Frustrating spins 1/2 on an 8-site fragment of the face-centred cubic lattice

All 8 sites have spin s = 1/2. H = Σ J Sᵢ·Sⱼ over 10 bonds:
J = 1 on 1–2, 1–5, 2–7, 3–4, 3–7, 4–8, 6–7
J = x on 2–3, 2–6, 3–6
As x rises from 0, bound the first point x* at which the ground state's total spin changes.

Bounds are rounded outwards (lower ones down, upper ones up), and the intercepts and slopes of the states' lines are rounded up. Percentages come from the printed bounds.

Write H = A + xB. For x ≤ 0, Lieb–Mattis applies to the sublattices {1,4,7} and {2,3,5,6,8}, of spins 3×1/2 = 3/2 and 5×1/2 = 5/2, so S = 1. Let E be the lowest energy with S = 1, and F that of the other 4 sectors. Certified diagonalization (<0.1 s) gives, at x = 0:
S | multiplets | energy ≥ | slope ⟨B⟩ ≤
0 | 14 | −2.881 | 0.049
1 | 28 | −3.121 | 0.614
2 | 20 | −1.919 | 0.552
3 | 7 | −0.432 | 0.720
4 | 1 | 1.749 | 0.751

Split B into solvable pieces, with S(…) summing spins:
  0.5 S(2,3,6)² ≥ 0.5×(1/2)×(3/2) = 0.375
Subtract the squares' s(s+1) terms, 1.5×0.75 = 1.125. So B ≥ 0.375 − 1.125 = −0.75. By Weyl, F ≥ −2.881 − 0.75x while E's state at x = 0 gives E ≤ −3.12 + 0.614x, so x* ≥ 0.239/1.364 ≥ 0.175.

E and F are concave, so they lie above their chords and below their states' lines ⟨A⟩ + x⟨B⟩. The spin holds while one of E's lines is under F's chords, and has changed once one of F's lines is under E's chords. A coarse scan first finds the spin changed at x = 0.5, so start there.
x = 0.5: E ≥ −2.852 with line −3.067 + 0.433x, and F ≥ −2.981 (S = 0) with line −2.775 − 0.409x.
  −3.067 + 0.433x minus F's chord is −0.186 at 0 and 0.1305 at 0.5, so x* ≥ 0.5×0.186/0.3165 ≥ 0.293.
  −2.775 − 0.409x minus E's chord is 0.346 at 0 and −0.1275 at 0.5, so x* ≤ 0.5×0.346/0.4735 ≤ 0.366.
x = 0.35: E ≥ −2.923 with line −3.1 + 0.509x, and F ≥ −2.928 (S = 0) with line −2.822 − 0.298x.
  −3.1 + 0.509x minus F's chord is −0.219 at 0 and 0.00615 at 0.35, so x* ≥ 0.35×0.219/0.22515 ≥ 0.3404.
  −2.822 − 0.298x minus E's chord is 0.299 at 0 and −0.0033 at 0.35, so x* ≤ 0.35×0.299/0.3023 ≤ 0.3462.
x = 0.345: E ≥ −2.9249 with line −3.101 + 0.5108x, and F ≥ −2.9256 (S = 0) with line −2.8238 − 0.2947x.
  −3.101 + 0.5108x minus F's chord is −0.22 at 0 and 0.000826 at 0.345, so x* ≥ 0.345×0.22/0.220826 ≥ 0.3437.
  −2.8238 − 0.2947x minus E's chord is 0.2972 at 0 and −0.0005715 at 0.345, so x* ≤ 0.345×0.2972/0.2977715 ≤ 0.3444.

So 0.3437 ≤ x* ≤ 0.3444. The width is 0.20% of the lower end, and Weyl's bound reached 51% of that end. To first order in x, S = 0 would cross at (−2.881 + 3.121)/(0.614 − 0.049) ≈ 0.425. Classical spins start to cant near 0.333. Further diagonalization finds a ground state with S = 0 at x = 0.346, 0.5, 1, 1.5, 2, 3, 5 and 10.